Pairing of 17 active spin-½ atoms in shells of a circular trap: quasi-spin bounds

The model keeps six levels at ε = 0, 1, 2, 3, 4, 5 (in model units), with room for 1, 2, 3, 4, 5, 6 time-reversed pairs. Of the 17 spin-½ atoms, one in level 3 stays unpaired (seniority 1), and its fixed energy 2 is left out. With p_j pairs in level j, and S₊ = Σ S_j₊ creating a pair in any state,
H = 2 p₂ + 4 p₃ + 6 p₄ + 8 p₅ + 10 p₆ − G S₊S₋, G = 0.4.
Bound the lowest energy E in this sector.

Bounds are rounded outwards (lower ones down, upper ones up), and the terms that go into them to the safe side. Gaps come from the printed numbers, unless stated otherwise.

Blocking leaves Ω = 1, 2, 2, 4, 5, 6 places for 8 pairs. The levels are quasi-spins 1/2, 1, 1, 2, 5/2, 3, with S_j₊S_j₋ = p_j(Ω_j − p_j + 1). The Fermi sea p = (1, 2, 2, 3, 0, 0) gives E ≤ 30 − 0.4·(1·1 + 2·1 + 2·1 + 3·2) = 25.6. The total quasi-spin is ≤ 10, so its Casimir gives S₊S₋ ≤ 8·13 = 104 and E ≥ 30 − 0.4·104 = −11.6. The state φ that attains 104 fills each level to 2/5, and has energy (2/5)·136 − 41.6 ≤ 12.80.

Cauchy–Schwarz. Here the hole ordering S₊S₋ = S₋S₊ − 4 does better. With weights w = 0.06, 0.12, 0.12, 0.2, 0.24, 0.26 of sum 1, S₋S₊ ≤ Σ S_j₋S_j₊/w_j, so H ≥ Σ f_j(p_j) + 1.6 with convex f_j:
f₁ = −(0.4/0.06)(p + 1)(1 − p), increments 6.67
f₂ = 2 p − (0.4/0.12)(p + 1)(2 − p), increments 2.00, 8.67
f₃ = 4 p − (0.4/0.12)(p + 1)(2 − p), increments 4.00, 10.67
f₄ = 6 p − (0.4/0.2)(p + 1)(4 − p), increments 2.00, 6.00, 10.00, 14.00
f₅ = 8 p − (0.4/0.24)(p + 1)(5 − p), increments 3.00, 6.33, 9.67, 13.00, 16.33
f₆ = 10 p − (0.4/0.26)(p + 1)(6 − p), increments 3.85, 6.92, 10.00, 13.08, 16.15, 19.23
The 8 smallest increments end at 6.67 (next: 6.92) and give p = (1, 1, 1, 2, 2, 1), so E ≥ 0 − 4.667 − 2.667 + 0 + 1 − 5.385 + 1.6 ≥ −10.12.

Schur complement. The state φ draws 8 of 20 places without replacement, so its energy variance is (8·12/19)·[1104/20 − (136/20)²] ≤ 45.272. Orthogonal to φ the quasi-spin is ≤ 9, so S₊S₋ ≤ 7·12 and H ≥ 30 − 0.4·84 = −3.6. The lower root of (12.8 − E)(−3.6 − E) = 45.272 gives E ≥ −6.01.

Two-level pieces. Write H as a sum of five pieces, each with one step of the spectrum and a share of G, so that E is at least the sum of their minima. With q pairs above level k, a piece is tridiagonal in q, for two quasi-spins that Perron–Frobenius makes maximal.
k | piece | quasi-spins | q | lowest ≥
1 | 2 q − 0.004 S₊S₋ | 1/2, 19/2 | 7 to 8 | 13.631
2 | 2 q − 0.076 S₊S₋ | 3/2, 17/2 | 5 to 8 | 4.077
3 | 2 q − 0.108 S₊S₋ | 5/2, 15/2 | 3 to 8 | −1.057
4 | 2 q − 0.12 S₊S₋ | 9/2, 11/2 | 0 to 8 | −5.792
5 | 2 q − 0.092 S₊S₋ | 7, 3 | 0 to 6 | −6.715
Piece 1 has diagonal (13.632, 15.616) and off-diagonal −0.004·(√96). Shifted by −13.631, its pivots are 0.00100, 0.45 > 0.
Piece 2 has diagonal (4.832, 6.224, 7.92, 9.92) and off-diagonal −0.076·(√216, √308, √240). Shifted by −4.077, its pivots are 0.755, 0.495, 0.246, 0.20 > 0.
Piece 3 has diagonal (1.248, 1.952, 3.088, 4.656, 6.656, 9.088) and off-diagonal −0.108·(√240, √440, √540, √504, √320). Shifted by 1.057, its pivots are 2.31, 1.79, 1.29, 0.812, 0.471, 2.2 > 0.
Summing all five, E ≥ 4.14.

Barta. No off-diagonal element of H is positive, so E is at least the least local energy Hψ/ψ of any ψ > 0. With the amplitude Π x_j^p_j on each placement of the 8 pairs, Hψ/ψ = Σ 2ε_j p_j − G[8 + (Σ p_j/x_j)(Σ (Ω_j − p_j) x_j)]. For x = 1, 0.92, 0.777, 0.583, 0.436, 0.365, the five lowest of the 379 fillings p and the highest are
(0, 0, 0, 0, 5, 3): 70 − 0.4·(8 + 19.6871·7.821) ≥ 5.21
(1, 0, 0, 0, 5, 2): 60 − 0.4·(8 + 17.948·7.186) ≥ 5.21
(1, 2, 0, 0, 5, 0): 44 − 0.4·(8 + 14.642·6.076) ≥ 5.21
(1, 2, 2, 3, 0, 0): 30 − 0.4·(8 + 10.894·4.953) ≥ 5.21
(0, 0, 0, 0, 2, 6): 76 − 0.4·(8 + 21.026·8.034) ≥ 5.23
(0, 0, 2, 4, 0, 2): 52 − 0.4·(8 + 14.915·6.48) ≥ 10.14
So E ≥ 5.21.

The projected BCS state (S₁₊ + 0.8 S₂₊ + 0.62 S₃₊ + 0.47 S₄₊ + 0.36 S₅₊ + 0.28 S₆₊)⁸|blocked⟩/8! has a squared norm of about 0.612, the t⁸ coefficient of (1 + t) (1 + 0.64 t)² (1 + 0.3844 t)² (1 + 0.2209 t)⁴ (1 + 0.1296 t)⁵ (1 + 0.0784 t)⁶. It has ⟨p⟩ ≈ 0.797, 1.42, 1.18, 1.77, 1.56, 1.27 and, from unrounded values, Σ 2ε_j⟨p_j⟩ ≤ 43.35252 and ⟨S₊S₋⟩ ≥ 90.47449, so E ≤ 43.35252 − 0.4·90.47449 ≤ 7.1628. Barta's least and greatest local energies Hψ/ψ for a converged ψ > 0 (379 components, 30 ms) give 7.1535 ≤ E ≤ 7.1536, with ⟨p⟩ ≈ 0.797, 1.42, 1.18, 1.77, 1.55, 1.29. That upper bound is a gain of 18.4464 on the sea, of which this projected state misses 0.050%.

The column G = 0.4 gives the gap from each lower bound above to 7.1536, as a share of that gain. The other two use their own gains, and retuned, unrounded bounds.
method | G = 0.1 | G = 0.4 | G = 1.6 | time
Casimir | 1198% | 102% | 18% | <1 ms
Cauchy–Schwarz | 400% | 94% | 49% | 70 ms
Schur | 1180% | 71% | 2.0% | <1 ms
two-level pieces | 240% | 16% | 0.82% | 0.2 s
Barta | 162% | 11% | 0.50% | 40 ms